How much do the electrons of Dy²⁵⁺ repel?

Dy²⁵⁺ (niobium-like dysprosium) has 41 electrons and a fixed nucleus, with H = Σᵢ(−½∇ᵢ² − 66/rᵢ) + W (continuum, nonrelativistic, atomic units), where W sums 1/rᵢⱼ over 820 pairs. Bound ⟨W⟩ and ⟨Σ1/rᵢ⟩ in an exact ground state, of energy E.

Bounds are rounded outwards (lower ones down, upper ones up). The gap and percentages come from the printed numbers.

The Hartree–Fock determinant [Kr] 4d⁵ ⁶S gives E ≤ −11359. So for any number t, a lower bound L on H + tW gives, in the ground state, t⟨W⟩ ≥ L − E ≥ L + 11359. Smearing the 41 electrons to Gaussians of width s lowers their repulsion, and their difference from a screening charge (charges q shaped like exp(−r²/a²)) has a positive Coulomb energy. Dropping that square gives Onsager's inequality W ≥ Σᵢu(rᵢ) − D, with u(r) = maxₛ[Σq erf(r/√(a² + s²))/r − 1/(√(2π)s)] and D = ΣΣqq′/√(π(a² + a′²)). That leaves independent electrons, whose lowest levels we add up. At t = 0, (q, a) = (1.6, 0.022), (5.9, 0.063), (16.8, 0.17), (16.5, 0.44) gives D ≤ 3107.38 (the unrounded sum of self-energies near 46.4, 220, 662, 247 and cross terms near 160, 177, 67.6, 617, 247, 663). At a few radii, with one term for each Gaussian and the smeared electron's self-energy last, adding the terms as rounded:

r | best s | u(r) | screened charge 66 − ru
0.01 | 0.015 | 65 + 102 + 111 + 42 − 27 = 293 | 63.1
0.02 | 0.017 | 55 + 99 + 110 + 42 − 23 = 283 | 60.3
0.05 | 0.027 | 30.6 + 82.3 + 107.1 + 42.1 − 14.8 = 247.3 | 53.6
0.1 | 0.041 | 16.0 + 55.5 + 97.7 + 41.4 − 9.7 = 200.9 | 45.9
0.2 | 0.069 | 8.0 + 29.4 + 73.7 + 39.2 − 5.8 = 144.5 | 37.1
0.5 | 0.17 | 3.20 + 11.80 + 33.49 + 28.58 − 2.35 = 74.72 | 28.6
1 | 0.39 | 1.60 + 5.90 + 16.79 + 16.23 − 1.02 = 39.50 | 26.5

Lower bounds on the filled levels of −½∇² − 66/r + u are 1s² −1898.76, 2s² −334.79, 2p⁶ −322.03, 3s² −99.14, 3p⁶ −93.22, 3d¹⁰ −81.95, 4s² −40.97, 4p⁶ −38.45, 4d⁵ −33.86, so E ≥ −8458.32 − 3107.38 ≥ −11566. That gap, 207 or 1.8% of the upper bound's size, gets divided by t, so t can't be small, while a large t distorts the atom.

The ground state's kinetic energy is |E| (virial theorem), so rescaling it gives the sharper 2|E| − t⟨W⟩ ≤ 2√(|E||L|). As |E| − √(|E||L|) grows with |E| here, 11359 may stand for |E|. The table shows both versions.

t | L | ⟨W⟩, plain | ⟨W⟩, rescaled
−1 | −14838 | ≤ 3479 | ≤ 3247
−0.95 | −14655 | ≤ 3470 | ≤ 3249
−0.7 | −13770 | ≤ 3445 | ≤ 3279
−0.5 | −13098 | ≤ 3478 | ≤ 3355
−0.3 | −12460 | ≤ 3670 | ≤ 3586
−0.15 | −12003 | ≤ 4294 | ≤ 4235
0.15 | −11149 | ≥ 1400 | ≥ 1406
0.3 | −10753 | ≥ 2020 | ≥ 2047
0.5 | −10259 | ≥ 2200 | ≥ 2256
0.7 | −9811 | ≥ 2211 | ≥ 2292
1 | −9247 | ≥ 2112 | ≥ 2220
1.5 | −8570 | ≥ 1859 | ≥ 1990

At t = −1, the repulsion is gone, and L = −66²(2/2 + 8/8 + 18/18 + 13/32). Hence ⟨W⟩ ≤ 2(11359 − √(11359 × 14838))/(−1) ≤ 3247.

At t = 0.7, with u and D multiplied by 1.7, (q, a) = (2, 0.024), (7.2, 0.076), (18.4, 0.24), (11.5, 0.88) gives 1.7D ≤ 3957.94 (the unrounded sum of self-energies near 113, 463, 957, 102 and cross terms near 347, 293, 50.1, 1009, 180, 445) and, per electron, the lower bounds 1s² −1766.88, 2s² −242.62, 2p⁶ −223.80, 3s² −39.78, 3p⁶ −32.46, 3d¹⁰ −18.70, 4s² −5.10, 4p⁶ −3.06, 5s² −0.37, 5p³ −0.19, so H + tW ≥ −5852.99 − 3957.94 ≥ −9811. Hence ⟨W⟩ ≥ 2(11359 − √(11359 × 9811))/0.7 ≥ 2292.

So 2292 ≤ ⟨W⟩ ≤ 3247, around the determinant's 3001. The width is 32% of that value and 4.6 times the energy gap, and rescaling removed 23% of the plain interval. The virial theorem also gives 66⟨Σ1/rᵢ⟩ = ⟨W⟩ + 2|E|, so ⟨Σ1/rᵢ⟩ is between (2292 + 22718)/66 ≥ 378 and (3247 + 23132)/66 ≤ 400. The determinant has 2 × 65.5 + 2 × 15.3 + 6 × 15.3 + 2 × 5.8 + 6 × 5.8 + 10 × 5.7 + 2 × 2.7 + 6 × 2.6 + 5 × 2.5 ≈ 390, subshell by subshell. The ratio of repulsion to nuclear attraction, ⟨W⟩/(⟨W⟩ + 2|E|), lies between 0.090 and 0.126.